Moment hierarchy for the spin-1/2 XYZ model on a modulated body-centred cubic lattice, J = (0.3, 1, 0.2, 1), η = 0.8, Δ = −0.3

Spins 1/2 with Pauli matrices X, Y, Z sit on an infinite body-centred cubic lattice with a periodic pattern of couplings. Its 3D cell has six sites (A1 to A3, B1 to B3), and B1(0,1,0) is B1 shifted by (0,1,0) cells. Each cell's 24 bonds form four symmetry classes:
class 1, J₁ = 0.3: A1–B1(0,1,0), A1–B2, A2–B2(−1,−1,0), A2–B3, A3–B1, A3–B3(1,0,1) (making chains)
class 2, J₂ = 1: A1–B3, A1–B3(0,0,1), A2–B1, A2–B1(0,0,−1), A3–B2, A3–B2(0,0,1) (making chains)
class 3, J₃ = 0.2: A1–B1(−1,0,0), A1–B2(−1,−1,0), A2–B2(0,−1,0), A2–B3(1,0,0), A3–B1(0,1,0), A3–B3(1,1,1) (making chains)
class 4, J₄ = 1: A1–B1, A1–B2(−1,0,0), A2–B2, A2–B3(0,−1,0), A3–B1(1,1,0), A3–B3(0,0,1) (making chains)
H = Σ J (XᵢXⱼ + η YᵢYⱼ + Δ ZᵢZⱼ) counts each bond once, with η = 0.8 and Δ = −0.3. Bound the ground-state energy per site, e.

Bounds and proved ranges are rounded outwards (lower ends down, upper ends up). Gaps and percentages come from the printed numbers.

Let x₁, x₂, x₃, x₄ be the means of ⟨XX⟩ over each class, y₁, y₂, y₃, y₄ those of ⟨YY⟩ over each class and z₁, z₂, z₃, z₄ those of ⟨ZZ⟩ over each class. Then e = 0.3 x₁ + x₂ + 0.2 x₃ + x₄ + 0.24 y₁ + 0.8 y₂ + 0.16 y₃ + 0.8 y₄ − 0.09 z₁ − 0.3 z₂ − 0.06 z₃ − 0.3 z₄. One bond splits into blocks with ZZ = −1 and 1, with levels −0.45, 0.63, −0.15, −0.03 in class 1; −1.5, 2.1, −0.5, −0.1 in classes 2 and 4; −0.3, 0.42, −0.1, −0.02 in class 3. Term by term, e ≥ −0.45 − 2 × 1.5 − 0.3 = −3.7500.

Any state bounds e from above. These repeat a unit along the given cell vectors, perhaps with commuting or disjoint gates on top, so that interval arithmetic can evaluate them on the infinite lattice.
optimized unit | repeated by | e ≤
six unentangled spins | (1,0,0) (0,1,0) (0,0,1) | −2.5 + 10⁻⁶
six spins with 24 commuting gates exp(−iθSᶻSᶻ), one a bond, in local axes | (1,0,0) (0,1,0) (0,0,1) | −2.5327
one 12-site cluster | (1,0,0) (0,1,0) (0,0,2) | −2.5209
one 16-site and one 8-site cluster joined by six 4-site gates | (1,2,0) (1,1,−2) (1,0,0) | −2.5320

The matrix ⟨P†Q⟩ over any list of operators is positive semidefinite in every state. A ground state averaged over symmetries keeps its energy, so entries can be equated under translations and 6 point operations, and many vanish or coincide by spin symmetries and time reversal. Optimizing over the remaining entries, or moments, is a semidefinite program, whose dual certificate is verified in interval arithmetic. Lists are centred on A1 and B1, with 1 included, and reach is the sum of an operator's sites' distances from the centre, in bonds. For example, with A1, B2, B3, B1(−1,0,0) as sites 0 to 3, the matrix's real part includes
P \ Q | X₀ | X₁ | X₂ | iZ₀Y₂ | iZ₀Y₃
X₀ | 1 | x₁ | x₂ | y₂ | y₃
X₁ | x₁ | 1 | ⟨X₁X₂⟩ | 0 | 0
X₂ | x₂ | ⟨X₁X₂⟩ | 1 | −z₂ | 0
iZ₀Y₂ | y₂ | 0 | −z₂ | 1 | ⟨Y₂Y₃⟩
iZ₀Y₃ | y₃ | 0 | 0 | ⟨Y₂Y₃⟩ | 1

rung | operators added (how many at each centre) | moments | e ≥ | relative gap to −2.5327 | seconds
1 | X, Y, Z to reach 1 (27+27); H's own bond strings to reach 1 (24+24) | 66 | −2.6011 | 2.7% | <0.1
2 | X, Y, Z to reach 3 (273+273) | 918 | −2.6011 | 2.7% | 1
3 | other Pauli strings on bonds to reach 1 (48+48) | 918 | −2.5460 | 0.53% | 1
4 | X, Y, Z to reach 4 (567+567) | 1992 | −2.5432 | 0.41% | 11

Starting from rung 3's −2.5460, each group of operators is either dropped or extended by one shell:
operators | e ≥ if dropped | next reach (how many) | moments | e ≥ if extended
X, Y, Z | −2.6011 | 4 (567+567) | 1992 | −2.5432
H's own bond strings | −2.5460 | not run | – | –
other Pauli strings on bonds | −2.6011 | not run | – | –

Rung 4 raises the −3.7500 found by hand to −2.5432, with a separate certificate that isn't printed. So −2.5432 ≤ e ≤ −2.5327, which is 0.0327 to 0.0432 below the unentangled state's −2.5. Minimizing and maximizing a mean under rung 3 and e ≤ −2.5327 bounds it too.
symmetry-averaged mean | rung 4, uncertified | best trial state | proved range
x₁ | −0.968 | −0.984 | −0.994 to −0.894
x₂ | −0.974 | −0.988 | −0.996 to −0.910
x₃ | −0.967 | −0.984 | not run
x₄ | −0.974 | −0.988 | not run
y₁ | −0.039 | −0.016 | not run
y₂ | −0.090 | −0.062 | not run
y₃ | −0.028 | −0.010 | not run
y₄ | −0.090 | −0.062 | not run
z₁ | −0.021 | −0.016 | not run
z₂ | −0.074 | −0.062 | not run
z₃ | −0.013 | −0.010 | not run
z₄ | −0.074 | −0.062 | −0.138 to −0.015
XX on A1–A2 (2 steps) | 0.969 | not run | 0.895 to 0.994
XX on A1–A2(−1,0,0) (2 steps) | 0.968 | not run | 0.890 to 0.994
XX on A1–B1(0,0,−1) (3 steps) | −0.968 | not run | −0.994 to −0.891
XX on A1–B2(0,1,0) (3 steps) | −0.968 | not run | not run
XX on A1–A3(0,1,−1) (4 steps) | 0.968 | not run | not run

At other values of Δ, rung 3 and a state with commuting gates, its repeating unit and angles chosen afresh for each row, give these bounds, beside some of the rung's uncertified means:
Δ | e ≥ | e ≤ | relative gap | z₁ | z₂ | z₃ | z₄ | XX on A1–A2
−0.9 | −2.5032 | −2.5013 | 0.076% | 0.02 | 0.03 | 0.01 | 0.03 | 0.99
−0.7 | −2.5024 | −2.5013 | 0.044% | −0.01 | −0.02 | −0.01 | −0.02 | 1.00
−0.5 | −2.5183 | −2.5118 | 0.26% | −0.02 | −0.05 | −0.01 | −0.05 | 0.98
−0.1 | −2.5842 | −2.5636 | 0.80% | −0.03 | −0.10 | −0.02 | −0.10 | 0.94
0.1 | −2.6328 | −2.6042 | 1.1% | −0.04 | −0.13 | −0.02 | −0.13 | 0.91
0.5 | −2.7660 | −2.7119 | 2.0% | −0.06 | −0.19 | −0.04 | −0.19 | 0.84